Rydberg blockade on a triangulated polyhedron with 22 vertices, at detuning Δ = 1

Among 22 atoms, the blockaded pairs are the path 1–2–…–22, 1–3, 1–4, 1–10, 1–11, 2–6, 2–7, 2–11, 3–5, 3–6, 4–9, 4–10, 5–8, 5–9, 6–8, 7–11, 7–12, 7–13, 8–13, 8–18, 9–17, 9–18, 10–16, 10–17, 11–16, 12–14, 12–15, 12–16, 13–18, 13–19, 14–19, 14–22, 15–21, 15–22, 16–21, 17–20, 17–21, 18–20, 19–22, 20–22. No such pair may be doubly excited. In units of half the Rabi frequency, H = −Σ σˣᵢ − Δk on the allowed configurations, where k counts excited atoms and Δ = 1. Bound the lowest energy E₀.

Bounds, including those on Hψ/ψ, ⟨k⟩ and the cliques' levels, are rounded outwards (lower ones down, upper ones up). Widths come from the printed bounds.

Keeping the blockade only inside the cliques {1,4,10}, {2,3,6}, {5,8,9}, {7,11,12}, {13,18,19}, {14,15,22}, {16,17,21}, {20} enlarges the space, which can only lower the energy. Each clique is then a superatom whose drive grows as √size, with lowest level −(1 + √(1 + 4×3))/2 > −2.303 and −(1 + √(1 + 4×1))/2 > −1.619, so E₀ ≥ −7×2.303 − 1.619 = −17.74.

Off-diagonal elements are ≤ 0, so E₀ ≥ min Hψ/ψ for any ψ > 0 (Barta). The N(k) configurations with k excitations leave at most F(k) atoms free to be excited. Take ψ = 0.67ᵏ. Then Hψ/ψ (last column) is lowest for an excited set that leaves the most free:
k | N | such a set | its free atoms | F | −k/0.67 − k − 0.67F ≥
0 | 1 | {} | {1…22} | 22 | −14.74
1 | 22 | {1} | {5…9,12…22} | 16 | −13.22
2 | 171 | {1,5} | {7,12…22} | 12 | −13.03
3 | 570 | {1,5,7} | {14…22} | 9 | −13.51
4 | 785 | {1,5,7,14} | {16,17,18,20,21} | 5 | −13.33
5 | 360 | {1,5,7,14,16} | {18,20} | 2 | −13.81
6 | 35 | {1,5,7,14,16,18} | {} | 0 | −14.96
So this ψ gives E₀ ≥ −14.96. From above, ψ = 0.65ᵏ weights the rows by N×0.4225ᵏ ≈ 1, 9.30, 30.5, 43.0, 25.0, 4.85, 0.199. The unrounded weights give ⟨k⟩ ≥ 2.852, so E₀ ≤ −(1 + 2/0.65)⟨k⟩ ≤ −11.62.

Now let ψ be any function of k. Barta gives E₀ ≥ −13.46 if every ratio r(k) = ψ(k+1)/ψ(k) has F(k)r(k) ≤ 13.46 − k − k/r(k−1). Rounding each down:
  r(0) = 13.46/22 → 0.611
  r(1) = (13.46 − 1 − 1/0.611)/16 → 0.676
  r(2) = (13.46 − 2 − 2/0.676)/12 → 0.708
  r(3) = (13.46 − 3 − 3/0.708)/9 → 0.691
  r(4) = (13.46 − 4 − 4/0.691)/5 → 0.734
  r(5) = (13.46 − 5 − 5/0.734)/2 → 0.824
and finally 13.46 − 6 − 6/0.824 ≈ 0.18 ≥ 0. This is a tridiagonal eigenproblem with squared off-diagonals (k+1)F(k) = 22, 32, 36, 36, 25, 12. Rayleigh's upper bound replaces F(k) by its mean (k+1)N(k+1)/N(k), giving 22, 2²×171/22 ≈ 31.1, 3²×570/171 ≈ 30.0, 4²×785/570 ≈ 22.0, 5²×360/785 ≈ 11.5, 6²×35/360 ≈ 3.50.

Barta's and Rayleigh's bounds, each optimized separately, with parameters counted after symmetry and widths relative to the 5.8288 that driving provably gains below −6:
  ψ(k), from the two tridiagonal eigenvalues (6 parameters): [−13.4508, −11.6825], 30%
  a factor per excited atom (3 parameters): [−14.8744, −11.6437], 55%
  × a function of k (8 parameters): [−13.3361, −11.6942], 28%
  × a factor per free atom (11 parameters): [−12.2919, −11.8046], 8.4%
  × second-neighbour pair factors (16 parameters): [−12.1350, −11.8151], 5.5%
  eigenvector (all 1944 configurations): [−11.8289, −11.8288]

Elsewhere ψ(k) gives [−4.34, −4.23] at Δ = −4, [−10.34, −9.21] at Δ = 0, [−17.35, −15.02] at Δ = 2 and [−120.61, −120.17] at Δ = 20. For large Δ the ends approach −6Δ − 12/Δ and −6Δ − 3.50/Δ.